Making a bootstrap see the offset charge of a loop of three Josephson junctions

Superconducting islands 1 and 2 and the ground, 0, are joined by the junctions 1–0, 1–2 (two pairs at a time, flux phase π) and 2–0 (area 0.5). A junction of the default area, 1, has capacitance C and Josephson energy 2, in units of e²/2C. H = 4(n − g)ᵀc⁻¹(n − g) + V, where c is the capacitance matrix in units of C, nⱼ = −i ∂/∂φⱼ counts Cooper pairs, with no cut-off, the offset charges are g = (0.25, 0), and
  V = −2 cos φ₁ − cos φ₂ + 2 cos(2φ₁ − 2φ₂).
Bound the ground energy E₀.

Bounds, including those on the charging energy, ε and the shift, are rounded outwards (lower ones down, upper ones up). Gaps and percentages come from the printed numbers.

Here c = [2, −1; −1, 1.5], so the charging energy at g = 0 is 3n₁² + 4n₁n₂ + 4n₂². With the offsets it is 3n₁² + 4n₁n₂ + 4n₂² − 1.5n₁ − n₂ + 0.1875. With uⱼ = exp(iφⱼ), n − g has the same commutators as n, so squares alone can't prove more than the ground energy at g = 0. But charges are integers, which makes each of these products P nonnegative:
  n₁(n₁ − 1), n₂(n₂ − 1), (n₁ + n₂)(n₁ + n₂ − 1), (n₁ − n₂)(n₁ − n₂ − 1)

Subtracting
  0.1(n₁ + n₂)(n₁ + n₂ − 1)
leaves the charging energy 2.9n₁² + 3.8n₁n₂ + 3.9n₂² − 1.4n₁ − 0.9n₂ + 0.1875, which is at least 0.0185 for all real n. Its offset can only raise the energy, so E₀ ≥ 0.0185 + min ε, where ε is the local energy of any exp F under 2.9n₁² + 3.8n₁n₂ + 3.9n₂² + V. Take
  F = 0.45 cos φ₁ + 0.21 cos φ₂ − 0.14 cos(2φ₁ − 2φ₂)
  ∂₁F = −0.45 sin φ₁ + 0.28 sin(2φ₁ − 2φ₂)
  ∂₂F = −0.21 sin φ₂ − 0.28 sin(2φ₁ − 2φ₂)
  ε = −0.49722 − 0.695 cos φ₁ − 0.181 cos φ₂ + 0.293625 cos 2φ₁ + 0.17955 cos(φ₁ + φ₂) − 0.17955 cos(φ₁ − φ₂) + 0.085995 cos 2φ₂ + 0.1176 cos(2φ₁ − φ₂) + 0.126 cos(φ₁ − 2φ₂) + 0.32 cos(2φ₁ − 2φ₂) − 0.126 cos(3φ₁ − 2φ₂) − 0.1176 cos(2φ₁ − 3φ₂) + 0.1176 cos(4φ₁ − 4φ₂)
A sum of squares proves ε ≥ −1.47, so E₀ ≥ −1.4515. With more harmonics,
  F = 0.55 cos φ₁ + 0.19 cos φ₂ − 0.03 cos 2φ₁ − 0.01 cos(φ₁ + φ₂) − 0.02 cos(φ₁ − φ₂) − 0.15 cos(2φ₁ − 2φ₂)
  ε = −0.65037 − 0.29068 cos φ₁ − 0.2216 cos φ₂ + 0.090425 cos 2φ₁ + 0.09135 cos(φ₁ + φ₂) − 0.27943 cos(φ₁ − φ₂) + 0.052595 cos 2φ₂ − 0.0957 cos 3φ₁ − 0.04806 cos(2φ₁ + φ₂) + 0.12466 cos(2φ₁ − φ₂) − 0.01102 cos(φ₁ + 2φ₂) + 0.1574 cos(φ₁ − 2φ₂) + 0.00522 cos 4φ₁ + 0.00288 cos(3φ₁ + φ₂) − 0.0018 cos(3φ₁ − φ₂) + 0.00053 cos(2φ₁ + 2φ₂) + 0.2006 cos(2φ₁ − 2φ₂) + 0.003 cos(φ₁ − 3φ₂) − 0.165 cos(3φ₁ − 2φ₂) − 0.114 cos(2φ₁ − 3φ₂) + 0.018 cos(4φ₁ − 2φ₂) + 0.018 cos(3φ₁ − 3φ₂) + 0.135 cos(4φ₁ − 4φ₂)
Now ε ≥ −1.27, so E₀ ≥ −1.2515. On the charge states (−1, 0), (0, −1), (0, 0), (0, 1), (1, 0),
  H = [4.6875, 0, −1, 0, 0; 0, 5.1875, −0.5, 0, 0; −1, −0.5, 0.1875, −0.5, −1; 0, 0, −0.5, 3.1875, 0; 0, 0, −1, 0, 1.6875],
and the vector (0.19, 0.09, 1, 0.13, 0.45) gives E₀ ≤ −0.55.

Level L imposes ⟨O†O⟩ ≥ 0 on products of up to L of V's exponentials, or up to L − 1 and one charge, and ⟨O†PO⟩ ≥ 0 on products of up to L − 1. The duals are checked exactly. The gap is the distance to the best upper bound, relative to the shift E₀(g) − E₀(0) ≈ 0.0774.

L | free moments | lower bound without P | with P | gap | seconds
1 | 23 | −1.607 | −1.606 | 11 | 0.03
2 | 138 | −0.88759 | −0.82093 | 0.50 | 0.9

A trial state with all |nⱼ| ≤ 15 gives E₀ ≤ −0.782. At g = 0, the last bound without P and a similar trial state put E₀(0) in [−0.88759, −0.85948], so the shift lies in [0.0385, 0.1056]. At level 2 the heaviest term with P is about 0.81 O†PO, with P = (n₁ + n₂)(n₁ + n₂ − 1) and O ≈ 1 − 0.1u₁ − 0.1u₂⁻¹ − 0.2u₁⁻¹, rounded to tenths and without any smaller terms.

kept at level 2 (selected cases) | lower bound | part of the full gain
no P | −0.88759 | 0%
only ⟨P⟩ ≥ 0 | −0.88669 | 1.4%
only single islands' P | −0.83343 | 81.2%
only P = n₁(n₁ − 1) | −0.83749 | 75.2%
only P = n₂(n₂ − 1) | −0.88759 | 0%
only P = (n₁ + n₂)(n₁ + n₂ − 1) | −0.82698 | 90.9%
everything | −0.82093 | 100%

The last optimum without P has ⟨n⟩ = g, and its least ⟨P⟩ is ⟨(n₁ + n₂)(n₁ + n₂ − 1)⟩ = −0.015, which no integer charge allows.

As the first offset varies:

g₁ | E₀, from level 2 and a trial state
0 | [−0.888, −0.859]
0.1 | [−0.882, −0.845]
0.2 | [−0.848, −0.807]
0.3 | [−0.791, −0.755]
0.4 | [−0.735, −0.708]